Ground-state positivity for the XY model on a star with three arms

Each site has a spin ½ with Pauli matrices X, Y, Z, and a string is a product of these. Without a trial state, bound ⟨O⟩ from below in every ground state, for
  (a) H = −4X₁X₂ − 4X₁X₃ − 4X₁X₄ − Y₁Y₂ − Y₁Y₃ − 2Y₁Y₄
    O = X₁X₃
  (b) H = −X₁X₂ − X₁X₃ − X₁X₄ − 3Y₁Y₂ − 3Y₁Y₃ − 3Y₁Y₄
    O = X₁X₃

Lower bounds are rounded down. Percentages come from the rounded numbers as printed.

(a) No operator A can lower a ground state's energy E₀, so ⟨A†[H, A]⟩ = ⟨A†(H − E₀)A⟩ ≥ 0. Write Re for the Hermitian part. Squares have nonnegative means in any state. A commutator with H has mean 0 in any eigenstate. Take
  A₁ = 9Y₃ + 7iX₁Z₃ + Y₁Y₂Y₃ − Y₁Y₃Y₄
    [H, A₁] = 8iZ₁X₂Y₃Y₄ − 72iX₁Z₃ − 56Y₃ − 14Z₁Y₂Z₃ − 28Z₁Z₃Y₄ − 8iZ₁Y₂Y₃X₄
    Re(A₁†[H, A₁]) = −1008 + 8X₁X₂ + 1026X₁X₃ + 8X₁X₄ + 42Y₁Y₂ + 252Y₁Y₄ − 56Y₁X₂X₃Y₄ + 56Y₁Y₂X₃X₄ + 14X₁Y₂X₃Y₄
  A₂ = 2Y₁Y₄ + iZ₁X₃Y₄ + iZ₁X₂Y₄
    [H, A₂] = −16iZ₁X₂Y₄ − 16Y₁X₂X₃Y₄ − 16Y₁Y₄ − 16iZ₁X₃Y₄ + 2X₁Y₂X₃Y₄ + 2X₁X₂Y₃Y₄ + 4X₁X₃ + 4X₁X₂
    Re(A₂†[H, A₂]) = −64 + 64X₁X₂ − 64X₂X₃ + 64X₁X₃ + 2Y₁Y₂ + 2Y₁Y₃ + 8Y₁Y₄ + 8Y₁X₂X₃Y₄
  A₃ = 5 − 4X₁X₃ − 2X₁X₂ − 3Y₁Y₄ + 2X₂X₃
    A₃² = 58 − 48X₁X₃ − 36X₁X₂ − 30Y₁Y₄ + 36X₂X₃ − 12Y₁X₂X₃Y₄
  i[H, Z₁Y₂X₃]/2 = −4Y₁Y₂ − 4Y₁Y₂X₃X₄ + X₁X₃ + 2X₁Y₂X₃Y₄, whose mean is 0
  i[H, Z₁X₃Y₄]/2 = −4Y₁X₂X₃Y₄ − 4Y₁Y₄ + X₁Y₂X₃Y₄ + 2X₁X₃, whose mean is 0
Let W = Re(A₁†[H, A₁]) + 9Re(A₂†[H, A₂]) + 16A₃² + 15(i[H, Z₁Y₂X₃]/2) − 44(i[H, Z₁X₃Y₄]/2), and compare it with O term by term:
operator | coefficient in W | in 761·O
X₁X₃ | 1026 + 9·64 + 16·(−48) + 15 − 44·2 = 761 | 761
X₁X₂ | 8 + 9·64 + 16·(−36) = 8 | 0
X₁X₄ | 8 | 0
Y₁Y₂ | 42 + 9·2 + 15·(−4) = 0 | 0
Y₁Y₄ | 252 + 9·8 + 16·(−30) − 44·(−4) = 20 | 0
Y₁X₂X₃Y₄ | −56 + 9·8 + 16·(−12) − 44·(−4) = 0 | 0
Y₁Y₂X₃X₄ | 56 + 15·(−4) = −4 | 0
X₁Y₂X₃Y₄ | 14 + 15·2 − 44 = 0 | 0
X₂X₃ | 9·(−64) + 16·36 = 0 | 0
Y₁Y₃ | 9·2 = 18 | 0
1 | −1008 + 9·(−64) + 16·58 = −656 | 0
So 761·O = W + 656 − 8X₁X₂ − 8X₁X₄ − 20Y₁Y₄ + 4Y₁Y₂X₃X₄ − 18Y₁Y₃. As ⟨W⟩ ≥ 0 and no string's mean exceeds 1 in size, ⟨O⟩ ≥ (656 − 8 − 8 − 20 − 4 − 18)/761 = 598/761 ≥ 0.7858.

Numerically (uncertified) the mean is 0.955, of which the bound proves 82%.

(b) Take
  A₁ = 6Y₃ + iX₁Z₃
    [H, A₁] = −12iX₁Z₃ − 2Y₃ − 6Z₁Y₂Z₃ − 6Z₁Z₃Y₄
    Re(A₁†[H, A₁]) = −24 + 74X₁X₃ + 6Y₁Y₂ + 6Y₁Y₄
Let W = 13Re(A₁†[H, A₁]):
operator | in W | in 962·O
X₁X₃ | 13·74 = 962 | 962
Y₁Y₂ | 13·6 = 78 | 0
Y₁Y₄ | 13·6 = 78 | 0
1 | 13·(−24) = −312 | 0
So 962·O = W + 312 − 78Y₁Y₂ − 78Y₁Y₄. Thus ⟨O⟩ ≥ (312 − 78 − 78)/962 = 6/37 ≥ 0.1621.

Numerically the mean is 0.207, of which the bound proves 78%.